Casimir inequalities for the spin-3/2 Heisenberg cross-coupled ladder

Each cell n ∈ ℤ has spins aₙ and bₙ of length 3/2 (ħ = 1), and

H = Σₙ [2 (aₙ·aₙ₊₁ + bₙ·bₙ₊₁ + aₙ·bₙ) + 3 (aₙ·bₙ₊₁ + bₙ·aₙ₊₁)].

Bound the ground-state energy per cell, e, in exact rationals by adding angular momenta.

Bounds and percentage ranges are rounded outwards (lower ends down, upper ends up), but a fraction's decimal after ≈ is rounded to the nearest. The gap and percentages come from the printed bounds.

Averaged over n, let x = ⟨aₙ·aₙ₊₁ + bₙ·bₙ₊₁⟩/2, y = ⟨aₙ·bₙ⟩ and z = ⟨aₙ·bₙ₊₁ + bₙ·aₙ₊₁⟩/2, so that e = 4x + 2y + 6z. A block here is two groups of spins, with one coupling inside each and one between them. The pairs in a group of total length A add up to [A(A + 1) − Σs(s + 1)]/2, and groups of lengths A ≥ B have a scalar product in [−B(A + 1), AB]. A block's lowest level, averaged over its images under the lattice's symmetries, is a linear inequality on the means, and a linear program combines these.

Single bonds give x ≥ −15/4, y ≥ −15/4 and z ≥ −15/4, so e ≥ −15 − 15/2 − 45/2 = −45.

Blocks of three spins:
- With a₁ + b₁ of length 0, 1, 2 or 3, 2 a₂·(a₁ + b₁) + a₁·b₁ is at least 0 − 15/4 = −15/4, −5 − 11/4 = −31/4, −9 − 3/4 = −39/4 or −12 + 9/4 = −39/4, so 2x + y + 2z ≥ −39/4 (the last optimum had −75/4).
- b₂·(a₁ + a₃) ≥ −3/2×(3 + 1), so z ≥ −3 (was −15/4).
Then e = 2(2x + y + 2z) + 2z ≥ −39/2 − 6 = −51/2 = −25.5. An optimal point is x = −15/8, y = 0, z = −3.

Blocks of four spins:
- (a₁ + b₁ + a₂ + b₂)² ≥ 0 puts its six pairs' sum at or above (0 − 4×15/4)/2, so x + y + z ≥ −15/4 (was −39/8).
- b₂·(a₁ + b₁ + a₃) ≥ −3/2×(9/2 + 1), so x + 2z ≥ −33/4.
Then e = 2(x + y + z) + 2(x + 2z) ≥ −15/2 − 33/2 = −24. An optimal point is x = −11/4, y = 7/4, z = −11/4.

Blocks of five spins:
- With a₂ + b₂ of length 0, 1, 2 or 3, 6 (a₂ + b₂)·(a₁ + b₁ + a₃) + 11 a₂·b₂ is at least 0 − 165/4 = −165/4, −33 − 121/4 = −253/4, −66 − 33/4 = −297/4 or −99 + 99/4 = −297/4, so 18x + 11y + 18z ≥ −297/4 (was −319/4).
Then e = (2/11)(18x + 11y + 18z) + (8/11)(x + 2z) + (14/11)z ≥ −27/2 − 6 − 42/11 = −513/22 ≈ −23.3182. An optimal point is x = −9/4, y = 81/44, z = −3.

Blocks of six spins:
- With a₂ + b₂ of length 0, 1, 2 or 3, 3 (a₂ + b₂)·(a₁ + b₁ + a₃ + b₃) + 7 a₂·b₂ is at least 0 − 105/4 = −105/4, −21 − 77/4 = −161/4, −42 − 21/4 = −189/4 or −63 + 63/4 = −189/4, so 12x + 7y + 12z ≥ −189/4 (was −2205/44).
Then e = (2/7)(12x + 7y + 12z) + (4/7)(x + 2z) + (10/7)z ≥ −27/2 − 33/7 − 30/7 = −45/2 = −22.5. An optimal point is x = −9/4, y = 9/4, z = −3.

All two-group blocks of up to six among seven consecutive spins (ordered a₁, b₁, a₂, …), with 7 unknowns, stay at −45/2.

From above, take products of blocks in which two groups at full length are coupled to their least total spin. The projection theorem gives the moments, and a bond between blocks has their product. Periods of 1, 2, 3 and 4 cells were searched.
- Single spins, repeated every two cells: point a₁, b₁ up and a₂, b₂ down. Then x = −9/4, y = 9/4 and z = −9/4, so e ≤ −18.
- Pairs: nothing lower was found.
- Up to four spins, repeated every four cells: couple a₁ + b₁ + a₃ (spin 9/2) with b₂ to total spin 3, pointing up, so that, for example, ⟨a₁·b₂⟩ = −11/4, ⟨aᶻ₁⟩ = 11/8 and ⟨bᶻ₂⟩ = −9/8; likewise a₂ + a₄ + b₄ with b₃, pointing down. Then x = (−5×121/64 − 2×11/4 − 81/64)/8 = −519/256, y = (2×9/4 + 2×99/64)/4 = 243/128 and z = (−4×121/64 − 4×11/4)/8 = −297/128, so e ≤ −1167/64 ≈ −18.2344.

Numerically, locally translation-invariant density matrices on 6 spins certify e ≥ −21.903 (1 s for the best cluster tried), and a matrix-product state of bond dimension 32 certifies e ≤ −20.949 (1 s). The gap between the rational bounds −45/2 and −1167/64 is 4.27, about 20% of |e| ≈ 20.949. By the numerical bounds, the rational lower bound's own error is 13 to 37% of that gap.

The matrix-product state has x = −2.353, y = 2.197 and z = −2.655 (uncertified). Its excess over −45/2, which includes its own error, is the sum of each inequality's slack times its multiplier:

inequality | slack | multiplier | product
12x + 7y + 12z ≥ −189/4 | 2.533 | 2/7 | 0.724
x + 2z ≥ −33/4 | 0.587 | 4/7 | 0.335
z ≥ −3 | 0.345 | 10/7 | 0.493

These products, from the rounded means, add up to 1.552.

With coupling J on the z bonds, e = 4x + 2y + 2Jz. Other blocks then matter too:
- a₂·(a₁ + a₃) ≥ −3/2×(3 + 1), so x ≥ −3.
- a₂·(a₁ + b₂ + a₃) ≥ −3/2×(9/2 + 1), so 2x + y ≥ −33/4.
- a₂·(a₁ + b₁ + a₃) ≥ −3/2×(9/2 + 1), so 2x + z ≥ −33/4.
- a₂·(a₁ + b₁ + a₃ + b₃) ≥ −3/2×(6 + 1), so x + z ≥ −21/4.

J | optimal x, y, z | e ≥
0 to 1 | −3, −9/4, 3/2 | −33/2 + 3J
1 to 12/7 | −3, 9/20, −6/5 | −111/10 − (12/5)J
12/7 to 2 | −3, 9/4, −9/4 | −15/2 − (9/2)J
2 to 8 | −9/4, 9/4, −3 | −9/2 − 6J